A ferromagnet with one antiferromagnetic bond on a graph of six sites and ten bonds

For spins ½, Dᵢⱼ = 1/4 − Sᵢ·Sⱼ projects a pair on its singlet. Up to which K is the polarized state, of energy 0, a ground state?
  (a) H = 4D₁₂ + 4D₁₃ + 2D₂₃ + 2D₂₄ + D₃₄ + 2D₃₅ + 2D₃₆ + 2D₄₅ + 4D₅₆ − K·D₄₆
  (b) H = D₁₂ + 2D₁₃ + D₂₃ + D₂₄ + 2D₃₄ + D₃₅ + 3D₄₅ + 3D₄₆ + 3D₅₆ − K·D₃₆
  (c) H = 2D₁₂ + D₁₃ + D₂₃ + 2D₃₄ + D₃₅ + D₃₆ + 2D₄₅ + 2D₄₆ + 2D₅₆ − K·D₂₄
  (d) H = D₁₃ + D₂₃ + D₂₄ + D₃₄ + D₃₅ + D₃₆ + D₄₅ + D₄₆ + D₅₆ − K·D₁₂

Bounds are rounded outwards (lower ones down, upper ones up).

(a) By the octopus inequality of Caputo, Liggett and Richthammer, a star of positive couplings obeys Σᵢ JᵢDₖᵢ ≥ Σ JᵢJⱼDᵢⱼ/ΣJ, summed over the pairs of its ends, just as a star of conductances equals a mesh. Remove sites 1, 2, 3 and 5 in turn:
  4D₁₂ + 4D₁₃ ≥ 2D₂₃, making 4D₂₃
  4D₂₃ + 2D₂₄ ≥ (4/3)D₃₄, making (7/3)D₃₄
  (7/3)D₃₄ + 2D₃₅ + 2D₃₆ ≥ (14/19)D₄₅ + (14/19)D₄₆ + (12/19)D₅₆, making (52/19)D₄₅ and (88/19)D₅₆
  (52/19)D₄₅ + (88/19)D₅₆ ≥ (1144/665)D₄₆, making (86/35)D₄₆
So H ≥ (86/35 − K)D₄₆, whatever the number of flipped spins.

One flipped spin with amplitudes cᵢ has 2⟨ψ|Dᵢⱼ|ψ⟩ = (cᵢ − cⱼ)². Take the network's voltages, in reverse order: c₄ = 35, c₆ = 0,
  c₅ = (13c₄ + 22c₆)/35 = 13
  c₃ = (7c₄ + 6c₅ + 6c₆)/19 = 17
  c₂ = (2c₃ + c₄)/3 = 23
  c₁ = (c₂ + c₃)/2 = 20
Then 2⟨ψ|H|ψ⟩ = 4·3² + 4·3² + 2·6² + 2·12² + 18² + 2·4² + 2·17² + 2·22² + 4·13² − 35²K = 3010 − 1225K. The threshold is exactly K = 86/35 ≈ 2.4571.

Subtracting the mean of c leaves this unchanged, and makes the squared norm 2612 − 108²/6 = 668. At K = 3, then, the ground-state energy is at least 86/35 − 3 = −19/35 ≥ −0.5429 and at most (3010 − 3675)/(2·668) = −665/1336 ≤ −0.4977. Numerically (uncertified) it is −0.505.

(b) Remove sites 1, 2, 4 and 5 in turn:
  D₁₂ + 2D₁₃ ≥ (2/3)D₂₃, making (5/3)D₂₃
  (5/3)D₂₃ + D₂₄ ≥ (5/8)D₃₄, making (21/8)D₃₄
  (21/8)D₃₄ + 3D₄₅ + 3D₄₆ ≥ (21/23)D₃₅ + (21/23)D₃₆ + (24/23)D₅₆, making (44/23)D₃₅ and (93/23)D₅₆
  (44/23)D₃₅ + (93/23)D₅₆ ≥ (4092/3151)D₃₆, making (303/137)D₃₆
So H ≥ (303/137 − K)D₃₆.

The voltages are c₃ = 137, c₆ = 0,
  c₅ = (44c₃ + 93c₆)/137 = 44
  c₄ = (7c₃ + 8c₅ + 8c₆)/23 = 57
  c₂ = (5c₃ + 3c₄)/8 = 107
  c₁ = (c₂ + 2c₃)/3 = 127
Then 2⟨ψ|H|ψ⟩ = 20² + 2·10² + 30² + 50² + 2·80² + 93² + 3·13² + 3·57² + 3·44² − 137²K = 41511 − 18769K. The threshold is exactly K = 303/137 ≈ 2.2117.

The squared norm becomes 51532 − 472²/6 = 43204/3. At K = 3, then, the ground-state energy is at least 303/137 − 3 = −108/137 ≥ −0.7884 and at most (41511 − 56307)/(2·(43204/3)) ≤ −0.5137. Numerically it is −0.570.

(c) Remove sites 1, 5, 6 and 3 in turn:
  2D₁₂ + D₁₃ ≥ (2/3)D₂₃, making (5/3)D₂₃
  D₃₅ + 2D₄₅ + 2D₅₆ ≥ (2/5)D₃₄ + (2/5)D₃₆ + (4/5)D₄₆, making (12/5)D₃₄, (7/5)D₃₆ and (14/5)D₄₆
  (7/5)D₃₆ + (14/5)D₄₆ ≥ (14/15)D₃₄, making (10/3)D₃₄
  (5/3)D₂₃ + (10/3)D₃₄ ≥ (10/9)D₂₄
So H ≥ (10/9 − K)D₂₄.

The voltages are c₂ = 9, c₄ = 0,
  c₃ = (c₂ + 2c₄)/3 = 3
  c₆ = (c₃ + 2c₄)/3 = 1
  c₅ = (c₃ + 2c₄ + 2c₆)/5 = 1
  c₁ = (2c₂ + c₃)/3 = 7
Then 2⟨ψ|H|ψ⟩ = 2·2² + 4² + 6² + 2·3² + 2² + 2² + 2·1² + 2·1² − 9²K = 90 − 81K. The threshold is exactly K = 10/9 ≈ 1.1111.

The squared norm becomes 141 − 21²/6 = 135/2. At K = 2, then, the ground-state energy is at least 10/9 − 2 = −8/9 ≥ −0.8889 and at most (90 − 162)/(2·(135/2)) = −8/15 ≤ −0.5333. Numerically it is −0.598.

(d) Remove sites 5, 6, 4 and 3 in turn:
  D₃₅ + D₄₅ + D₅₆ ≥ (1/3)D₃₄ + (1/3)D₃₆ + (1/3)D₄₆, making (4/3)D₃₄, (4/3)D₃₆ and (4/3)D₄₆
  (4/3)D₃₆ + (4/3)D₄₆ ≥ (2/3)D₃₄, making 2D₃₄
  D₂₄ + 2D₃₄ ≥ (2/3)D₂₃, making (5/3)D₂₃
  D₁₃ + (5/3)D₂₃ ≥ (5/8)D₁₂
So H ≥ (5/8 − K)D₁₂.

The voltages are c₁ = 16, c₂ = 0,
  c₃ = (3c₁ + 5c₂)/8 = 6
  c₄ = (c₂ + 2c₃)/3 = 4
  c₆ = (c₃ + c₄)/2 = 5
  c₅ = (c₃ + c₄ + c₆)/3 = 5
Then 2⟨ψ|H|ψ⟩ = 10² + 6² + 4² + 2² + 1² + 1² + 1² + 1² − 16²K = 160 − 256K. The threshold is exactly K = 5/8 = 0.625.

The squared norm becomes 358 − 36²/6 = 142. At K = 1, then, the ground-state energy is at least 5/8 − 1 = −3/8 = −0.375 and at most (160 − 256)/(2·142) = −24/71 ≤ −0.3380. Numerically it is −0.347.